A static Holstein distortion of the attractive Hubbard model on a chain with triangles, hexagons and four sites per cell at n = 1

Spin-½ electrons move on an infinite one-dimensional lattice with sites A, B, C and D in each cell. Each cell's bonds, with the far end's cell offset in brackets, are of four types:
  α: A–B
  β: B–C, B–D
  γ: C–D
  δ: A–C(1), D–A(1)
Each site has three bonds.

  H = −Σ_bonds t T_ij + Σ_sites U d_i,

with T_ij = Σ_σ (c†_iσ c_jσ + h.c.), n_i = n_i↑ + n_i↓ and d_i = n_i↑ n_i↓. Here t = 1 and U = −6. There is n = 1 electron per site, and e is the ground-state energy per site. A static distortion adds u n_i to H on C, and subtracts it on D, at an elastic cost Ku² per site, with |u| ≤ 4. For which K does the minimum of Φ = e(u) + Ku² provably lie at u ≠ 0, and where?

Bounds on e, Φ and |u| are rounded outwards (lower ones down, upper ones up), and the limits on K down. Gaps come from the printed numbers.

Lower bounds come from Anderson's argument. In a symmetry-averaged state equivalent terms have equal means, so one cell of H − μ Σ n_i has the same mean as any cluster operator h with the same total coefficient for each type of term. That mean is at least the lowest level of h over all particle numbers, or the sum of these if several clusters share h. The equivalent sites are C ~ D. At u ≠ 0 only the symmetries that keep the distortion count, so some types split. The coefficients are optimized on the sites A0 B0 C0 D0 (I) and D0 A1 B1 C2 (II), and then on A0 B0 C0 D0 A1 B1 C1 and B0 C0 D0 A1 B2 C2 D2, there with T_ij and S_i·S_j allowed on further pairs (S_i the spin at i), in 10 s a point. Sites are named by position, so B1 is site B of cell 1. Upper bounds are from matrix-product states of bond dimension up to 56. The gap between the two is given relative to the energy 0.570 that the undistorted trial state gains over uncorrelated sites, filled at random so as to minimize just the on-site terms. At u = 0 these have energy −3.000.

At u = 0, with sites numbered from 1 as listed, the coefficients on four sites, at μ = −2.62, round to
  h on I = −0.38 T_12 − 2(T_23 + T_24)/2 − T_34 + 0.25 d_1 − 6.11 d_2 − 8.91(d_3 + d_4)/2 − 0.15 n_1 + 2.68 n_2 + 3.78(n_3 + n_4)/2.
  h on II = −0.62 T_23 − 2(T_12 + T_24)/2 − 6.25 d_2 + 0.11 d_3 − 3.09(d_1 + d_4)/2 + 2.77 n_2 − 0.06 n_3 + 1.46(n_1 + n_4)/2.
With 0, 1, 2, … electrons the lowest levels are about 0.00, −0.27, −2.44, −2.612, −2.607, −2.611, −2.50, −2.30, −2.15 on I; 0.00, −0.36, −2.055, −2.054, −2.055, −2.046, −2.048, −1.15, −0.89 on II. The proved minima give e ≥ [−2.6123 − 2.0553 − 2.62 × 4]/4 ≥ −3.787. A separate certificate, not shown, has less rounded coefficients, and its own minima over all particle numbers give −3.786.

At u = 2, the coefficients on four sites, at μ = −3.01, round to
  h on I = −0.43 T_12 − T_23 − T_24 − T_34 + 0.45 d_1 − 5.31 d_2 − 4.57 d_3 − 4.83 d_4 + 3.04 n_3 + 1.12 n_4 − 0.25 n_1 + 2.55 n_2.
  h on II = −0.57 T_23 − T_24 − T_12 − 6.45 d_2 − 0.69 d_3 − 1.43 d_4 − 1.17 d_1 + 1.97 n_4 − 0.11 n_1 + 3.26 n_2 + 0.46 n_3.
The levels are about 0.00, −0.39, −3.37, −3.687, −3.691, −3.687, −3.42, −1.62, −1.34 on I; 0.00, −0.45, −2.00, −1.73, −2.124, −1.50, −1.55, 0.57, 1.42 on II. The proved minima give e ≥ [−3.6914 − 2.1241 − 3.01 × 4]/4 ≥ −4.464.

The table's other lower bounds, including all those on 7 sites, come from separate certificates that are not shown. Unless stated otherwise, what follows uses the better lower bound in each row.
u | lower bound, 4 sites | lower bound, 7 sites | upper bound | gap
0 | −3.786 | −3.683 | −3.570 | 20%
0.25 | −3.814 | −3.710 | – | –
0.5 | −3.877 | −3.765 | −3.676 | 16%
1 | −4.047 | −3.936 | −3.878 | 10%
1.5 | −4.248 | −4.144 | −4.102 | 7.4%
2 | −4.464 | −4.367 | −4.334 | 5.8%
2.5 | −4.689 | −4.596 | −4.570 | 4.6%
3 | −4.918 | −4.831 | −4.808 | 4.0%
4 | −5.387 | −5.307 | – | –

The lattice distorts if some trial state has Φ below the lower bound at u = 0:
  u = 0.5: −3.676 is too high
  u = 1: (−3.683 + 3.878)/1² proves it for K < 0.195
  u = 1.5: (−3.683 + 4.102)/1.5² proves it for K < 0.186
  u = 2: (−3.683 + 4.334)/2² proves it for K < 0.162
  u = 2.5: (−3.683 + 4.570)/2.5² proves it for K < 0.141
  u = 3: (−3.683 + 4.808)/3² proves it for K < 0.125
So u ≠ 0 for every K < 0.195. The bound from four sites would reach K < 0.140. If the trial energy at u = 0 were exact, the limit would be 0.424.

A symmetry reverses u, and e is concave in u since H is linear in it. So between grid points e lies above the chords of the lower bounds. At K = 0.16 the best trial state has Φ ≤ −4.102 + 0.16 × 1.5² ≤ −3.742.
range of u | slope of the chord | Φ is at least | verdict
0 to 0.25 | −0.108 | −3.700 | excluded
0.25 to 0.5 | −0.22 | −3.725 | excluded
0.5 to 1 | −0.342 | −3.776 | possible
1 to 1.5 | −0.416 | −3.791 | possible
1.5 to 2 | −0.446 | −3.784 | possible
2 to 2.5 | −0.458 | −3.727 | excluded
2.5 to 3 | −0.47 | −3.596 | excluded
3 to 4 | −0.476 | −3.391 | excluded
Solving for the crossings, and rounding outwards, leaves 0.6 ≤ |u| ≤ 1.92.

At K = 0.11, u = 2 gives Φ ≤ −3.894, which leaves 1.47 ≤ |u| ≤ 2.66. At K = 0.3, u = 0.5 gives Φ ≤ −3.601, which leaves |u| ≤ 1.16. At K = 1, u = 0 gives Φ ≤ −3.570, which leaves |u| ≤ 0.43.